3-state Potts model on the hyperoctagon lattice, with J₁, J₂ and J₃

The infinite hyperoctagon lattice has sites (1,0,−1), (0,0,0), (−1,1,0), (0,−1,1), repeated with periods (2,2,2), (2,−2,2) and (−2,2,2), with metric R² = x² + y² + z². Each site has one of 3 colours s, and H = Σ J δ(sᵢ, sⱼ), counting each pair once, with couplings labelled by symmetry class.

class | R² | example | pairs per site
1 | 2 | (0,0,0) to (−1,1,0) | 3/2
2 | 6 | (2,1,−1) to (0,0,0) | 3
3 | 10 | (0,0,0) to (3,1,0) | 3

Bound the ground-state energy per site, E₀, for (J₁, J₂, J₃) = (8, 9, −5), (12, 3, 1) and (−1, 1, 1).

With spatial averages P = ⟨δ(sᵢ, sⱼ)⟩, the energy per site is E = (3/2)J₁P₁ + 3J₂P₂ + 3J₃P₃. An inequality that holds in every state of a small cluster can be averaged over all the cluster's symmetry images. That makes it a linear constraint on these moments in any configuration, periodic or not. Below, a, b, c, … are the values on a cluster's sites, in order, and brackets give the classes of their pairs. Each step adds a constraint that the last optimum violates, and minimizes E again. The steps were picked from a wider search, with the final certificate known.

For (8, 9, −5), E = 12P₁ + 27P₂ − 15P₃. Term by term, E ≥ −15 at the moments (P₁, P₂, P₃) = (0, 0, 1).
On the tetrahedron a (0,3,1), b (0,0,0), c (3,1,0), d (3,2,1) [cd in class 1; ab, bc, da in 3], one of a = b, b = c, c ≠ d, d = a must fail. Their failure rates obey 3(1 − P₃) + (P₁) ≥ 1, or L₁ = 2 + P₁ − 3P₃ ≥ 0. It was −1 at the last optimum; now linear programming gives E ≥ −10 at (0, 0, 2/3).
On the centred triangle a (1,0,−1), b (0,0,0), c (−1,1,0), d (0,−1,1) [ab, bc, bd in 1; ac, ad, cd in 2], unit weights give ⟨Σ N²⟩ = 4 + 6P₁ + 6P₂ ≥ 4+1+1, or L₂ = −1 + 3P₁ + 3P₂ ≥ 0. Here N is the total weight of the sites of one colour, and 3 integers with a given sum have the least Σ N² when as equal as possible. It was −1; now E ≥ −23/3 at (1/3, 0, 7/9).
On (1,0,−1), (0,0,0), (3,1,0) [ab in 1; ac in 2; bc in 3], weights 1, −1, 1 give ⟨Σ N²⟩ = 3 − 2P₁ + 2P₂ − 2P₃ ≥ 1, or L₃ = 1 − P₁ + P₂ − P₃ ≥ 0. It was −1/9; now E ≥ −47/7 at (2/7, 1/21, 16/21).
On (0,0,0), (3,1,0), (0,3,1) [ab, ac in 3; bc in a further class 5, with R² = 14], weights −1, 1, 1 give ⟨Σ N²⟩ = 3 − 4P₃ + 2P₅ ≥ 1, or 1 − 2P₃ + P₅ ≥ 0. On the tetrahedron a (1,0,−1), b (−1,1,0), c (0,−1,1), d (2,2,2) [ab, ac, bc in 2; ad, bd, cd in 5], weights 1, 1, 1, −1 give ⟨Σ N²⟩ = 4 + 6P₂ − 6P₅ ≥ 1+1, or 1 + 3P₂ − 3P₅ ≥ 0. Adding these two with weights 3 and 1 cancels P₅ and leaves L₄ = 4 + 3P₂ − 6P₃ ≥ 0. It was −3/7; now E ≥ −6 at (1/3, 0, 2/3).
The certificate is E + 6 = 4L₂ + (5/2)L₄ + (15/2)P₂, in which no term is negative. From above, a search of periodic cells suggests colour 1 where z ≡ 0 mod 3; colour 2 for 2; otherwise colour 3 (12-site cell). Per cell 6 of 18, 0 of 36 and 24 of 36 pairs are alike, which matches the optimum, so E₀ = −6.
Relative to the ordering energy (a uniformly random configuration’s energy minus this one’s), 8 + 6 = 14, the gap went 64%, 29%, 12%, 5.1%, 0, and dropping one constraint reopens it to 29% (L₂) or 5.1% (L₄). For general couplings the multipliers are J₁/2 on L₂, −J₃/2 on L₄ and (6J₂ + 3J₃ − 3J₁)/2 on P₂. Varying J₃ alone, the proof holds for −10 ≤ J₃ ≤ 0. Above 0 the structure is beaten by colour 1 where 3x + 2z ≡ 0, 1, 3, 10 mod 12; colour 2 for 6, 8, 9, 11; otherwise colour 3 (24-site cell), with moments (1/3, 0, 1/6).

For (12, 3, 1), E = 18P₁ + 9P₂ + 3P₃. With L₁ to L₄, E ≥ 3 at (0, 1/3, 0).
On the tetrahedron a (1,0,−1), b (2,1,−1), c (0,0,0), d (−1,1,0) [ab, ac, cd in 1; ad, bc in 2; bd in 3], unit weights give ⟨Σ N²⟩ = 4 + 6P₁ + 4P₂ + 2P₃ ≥ 4+1+1, or L₅ = −1 + 3P₁ + 2P₂ + P₃ ≥ 0. It was −1/3; now E ≥ 4 at (0, 1/3, 1/3).
The certificate is E − 4 = L₂ + 3L₅ + 6P₁. Take colour 1 where 3x + 2y − z ≡ 3, 7 mod 8; colour 2 for 0, 1; otherwise colour 3 (8-site cell). Per cell 0 of 12, 8 of 24 and 8 of 24 pairs are alike, which matches the optimum, so E₀ = 4.
Relative to the ordering energy, 10 − 4 = 6, the gap went 17%, 0, and dropping one constraint reopens it to 8.3% (L₂) or 17% (L₅). The simpler choice of colour 1 everywhere has moments (1, 1, 1), so the certificate's nonzero terms are L₂ = 5, L₅ = 5 and P₁ = 1, and it lies 5 + 3·5 + 6·1 = 26 above the lower bound.

For (−1, 1, 1), E = −(3/2)P₁ + 3P₂ + 3P₃. With L₁ to L₅, E ≥ −3/2 at (1, 0, 0).
On (1,0,−1), (0,0,0), (−1,1,0) [ab, bc in 1; ac in 2], weights 1, −1, 1 give ⟨Σ N²⟩ = 3 − 4P₁ + 2P₂ ≥ 1, or L₆ = 1 − 2P₁ + P₂ ≥ 0. It was −1; now E ≥ −3/4 at (1/2, 0, 0).
On the sites of L₂, weights 1, −1, 1, 1 give ⟨Σ N²⟩ = 4 − 6P₁ + 6P₂ ≥ 1+1, or L₇ = 1 − 3P₁ + 3P₂ ≥ 0. It was −1/2; now E ≥ −1/2 at (1/3, 0, 0).
On a cluster of 12 sites, optimized weights (not listed), checked on all 3¹² states, give L₈ = 1 − 8P₁ + 59P₂ + 34P₃ ≥ 0. It was −5/3; now E ≥ −23/51 at (56/153, 5/153, 0).
The certificate is E + 23/51 = (43/102)L₇ + (1/34)L₈ + 2P₃. Take colour 1 at (3,1,−4), (1,0,−1), (1,4,−1), (−4,0,0), (0,0,0), (7,1,0), (0,4,0), (−1,5,0), (0,−1,1), (0,−1,5), (0,3,5), (1,0,7); colour 2 at (0,0,−4), (2,1,−1), (3,−3,0), (−4,4,0), (3,5,0), (4,−1,1), (−4,3,1), (1,−4,3), (1,0,3), (5,0,3), (0,0,4), (−1,1,4); otherwise colour 3, with periods (2,2,2), (4,4,−8), (4,−8,4) (36-site cell). Per cell 27 of 54, 18 of 108 and 0 of 108 pairs are alike, and the moments are (1/2, 1/6, 0), so −23/51 ≤ E₀ ≤ −1/4. The gap, (1/34)·(41/6) = 41/204, comes from L₈ = 41/6. The search did not close it.
Relative to the ordering energy, 3/2 + 1/4 = 7/4, the gap went 71%, 29%, 14%, 11%, and dropping one constraint widens it to 22% (L₇) or 14% (L₈). The simpler choice of colour 1 at (1,0,−5), (0,0,−4), (5,0,−1), (0,0,0), (4,0,0), (−5,1,0), (−1,1,0), (0,−1,1), (0,−1,5), (1,0,7); colour 2 at (3,1,−4), (0,3,−3), (6,1,−1), (−4,0,0), (3,5,0), (−1,2,1), (1,0,3), (5,0,3), (−4,0,4), (0,0,4); otherwise colour 3, with periods (2,2,2), (−2,6,−2), (8,0,−8) (32-site cell) has moments (1/2, 1/6, 1/24), so the certificate's nonzero terms are L₈ = 33/4 and P₃ = 1/24, and it lies (1/34)·(33/4) + 2·(1/24) = 133/408 above the lower bound.

The searches whose results were kept took 2 s.